Casimir bounds for Fe₈ as a sulfide-bridged trigonal prism with both ends capped

Sites 1, 8 are Fe²⁺ (s = 2); sites 2…7 are Fe³⁺ (s = 5/2). H = Σ J Sᵢ·Sⱼ over 15 bonds (model values, cm⁻¹):
J = 250 on 2–5, 3–6, 4–7
J = 200 on 2–3, 2–4, 3–4, 5–6, 5–7, 6–7
J = 100 on 1–2, 1–3, 1–4, 5–8, 6–8, 7–8
Bound E₀, the lowest of its 1,166,400 energies, by splitting H into solvable pieces.

Bounds are rounded outwards (lower ones down, upper ones up). Gaps, the slack and its shares come from the printed numbers.

If H is a sum of pieces, E₀ is at least the sum of their lowest eigenvalues. S(A) sums the spins on the sites A, so S(A)² = Σ s(s+1) + 2Σ Sᵢ·Sⱼ. Two such spins of sizes a and b, coupled to c (written a ⊗ b → c), have S(A)·S(B) = [c(c+1) − a(a+1) − b(b+1)]/2. Images are under the 12 symmetries generated by (3 4)(6 7), (2 3)(5 6) and (1 8)(2 5)(3 6)(4 7).

Minimizing each bond, E₀ ≥ −6×100×2×(5/2 + 1) − 6×200×(5/2)×(5/2 + 1) − 3×250×(5/2)×(5/2 + 1) = −21262.5. That would need S₂·S(1,3,4,5) = −7 − 3×8.75 = −33.25, below its minimum −26.25.

A star is a site with some of its neighbours. A linear program shares the couplings among stars:
  100 S₂·S(1,3,4,5) ≥ −100×(5/2)×(19/2 + 1) = −2625 [6 images]
  50 S₂·S₅ ≥ −50×(5/2)×(5/2 + 1) = −437.5; likewise S₃·S₆ and S₄·S₇
Pairs in several pieces get their full J: 2×100 = 200 on 2–3; 2×100 + 50 = 250 on 2–5 (and pairs equivalent by symmetry). So E₀ ≥ −6×2625 − 3×437.5 = −17062.5. No weights do better: ⟨Sᵢ·Sⱼ⟩ = −5 on 1–2, 1–3, 1–4, 5–8, 6–8, 7–8; −6.25 on 2–3, 2–4, 3–4, 5–6, 5–7, 6–7; −8.75 on 2–5, 3–6, 4–7 obeys all such inequalities at this energy. But it makes S(1,2,3,4)² = 32.25 + 2×(−3×5 − 3×6.25) = −35.25, below its minimum 0.75.

Adding triangles and tetrahedra:
  50 S(1,2,3,4)² ≥ 50×(1/2)×(3/2) = 37.5; likewise S(5,6,7,8)²
  50 S(2,3,4)² ≥ 50×(1/2)×(3/2) = 37.5; likewise S(5,6,7)²
  250 S₂·S₅ ≥ −250×(5/2)×(5/2 + 1) = −2187.5; likewise S₃·S₆ and S₄·S₇
Pairs in several pieces get their full J: 2×100 = 200 on 2–3 (and pairs equivalent by symmetry). Subtract the squares' s(s+1) terms, 100×6 + 600×8.75 = 5850. So E₀ ≥ 2×37.5 + 2×37.5 − 3×2187.5 − 5850 = −12262.5. Bicliques such as S(1,2)·S(3,4) gain nothing.

S(A)², S(B)² and S(A)·S(B) commute, so mixed pieces are solvable too, bonded or not:
  44 S₂·S(1,3,4,5) + 8.5 S(1,3,4,5)² is least at 5/2 ⊗ 11/2 → 3: 44×(−16.25) + 8.5×35.75 = −411.125 [6 images]
  30 S₂·S(3,4,5) + 6.75 S(3,4,5)² is least at 5/2 ⊗ 11/2 → 3: 30×(−16.25) + 6.75×35.75 = −246.1875 [6 images]
  −17 S₂·S(6,7,8) + 5.5 S(6,7,8)² is least at 5/2 ⊗ 3 → 11/2: −17×7.5 + 5.5×12 = −61.5 [6 images]
  −13.5 S₂·S(6,7) + 5.25 S(6,7)² is least at 5/2 ⊗ 3 → 11/2: −13.5×7.5 + 5.25×12 = −38.25 [6 images]
  102 S₂·S₅ ≥ −102×(5/2)×(5/2 + 1) = −892.5; likewise S₃·S₆ and S₄·S₇
Pairs in several pieces get their full J: 44 + 2×17 + 2×11 = 100 on 1–2; 17 − 17 = 0 on 1–5; 2×44 + 2×30 + 17 + 13.5 + 11 + 10.5 = 200 on 2–3; 102 + 2×44 + 2×30 = 250 on 2–5; 2×17 + 2×13.5 − 2×13.5 − 2×17 = 0 on 2–6 (and pairs equivalent by symmetry). Subtract the squares' s(s+1) terms, 403.5×8.75 + 84×6 = 4034.625. So E₀ ≥ −6×411.125 − 6×246.1875 − 6×61.5 − 6×38.25 − 3×892.5 − 4034.625 = −11254.5.

Any state's mean energy bounds E₀ from above. A collinear state with 3, 4, 5, 8 down frustrates 1–2, 3–4, 5–8, 6–7 and gives −3×1562.5 − 4×1250 − 4×500 + 2×500 + 2×1250 = −8187.5. In a coupled state Sᵢ acts as gᵢS(A) (projection theorem), with g = 1 at first. Joining A to B adds the energy K times the product S(A)·S(B), where K = Σ J gᵢgⱼ over the bonds between them:
  Align S(1,6) to 9/2: g = 4/9 for s = 2 and 5/9 for s = 5/2.
  Align S(2,7) to 5: g = 1/2.
  Align S(3,8) to 9/2: g = 4/9 for s = 2 and 5/9 for s = 5/2.
  Align S(4,5) to 5: g = 1/2.
  S(2,7) with S(4,5), 5 ⊗ 5 → 0: product (0 − 30 − 30)/2 = −30, K = 2×200×(1/2)×(1/2) + 2×250×(1/2)×(1/2) = 225, energy −6750.
  S(1,6) with S(3,8), 9/2 ⊗ 9/2 → 0: product (0 − 24.75 − 24.75)/2 = −24.75, K = 2×100×(4/9)×(5/9) + 250×(5/9)×(5/9) = 10250/81, energy −56375/18.
So E₀ ≤ −6750 − 56375/18 < −9881, with S = 0.

method | certified E₀ | relative gap to −10449
15 bonds | ≥ −21263 | 103%
+ 74 stars | ≥ −17063 | 63%
+ 10 triangles and tetrahedra | ≥ −12263 | 17%
+ 9 bicliques | ≥ −12263 | 17%
27 pieces as above | ≥ −11255 | 7.7%
best mixed pieces found (<0.1 s) | ≥ −11249 | 7.7%
SDP, ⟨O†O⟩ ≥ 0 for O linear in the spins (6 moments, <0.1 s) | ≥ −12113 | 16%
SDP, O quadratic (59 moments, <0.1 s) | ≥ −10692 | 2.3%
collinear | ≤ −8187 | 22%
coupled | ≤ −9881 | 5.4%
matrix-product state (80 multiplets kept, S = 1, 3 s) | ≤ −10449 | 0

Uncertified ⟨Sᵢ·Sⱼ⟩, averaged over images, in the matrix-product state (coupled state in brackets): −0.97 (−2.04) on 1–2, −3.40 (−2.50) on 2–3, −7.71 (−7.55) on 2–5. The last split's slack, −10449 + 11254.5 = 805.5, divides among its pieces by how far their means in that state (from unrounded correlations) exceed their minima:
piece | mean | minimum | share with images
102 S₂·S₅ | −787 | −892.5 | 39%
44 S₂·S(1,3,4,5) + 8.5 S(1,3,4,5)² | −383.7 | −411.125 | 20%
30 S₂·S(3,4,5) + 6.75 S(3,4,5)² | −225 | −246.1875 | 16%
−17 S₂·S(6,7,8) + 5.5 S(6,7,8)² | −44 | −61.5 | 13%
−13.5 S₂·S(6,7) + 5.25 S(6,7)² | −23 | −38.25 | 11%
Rounding makes the shares total 99%.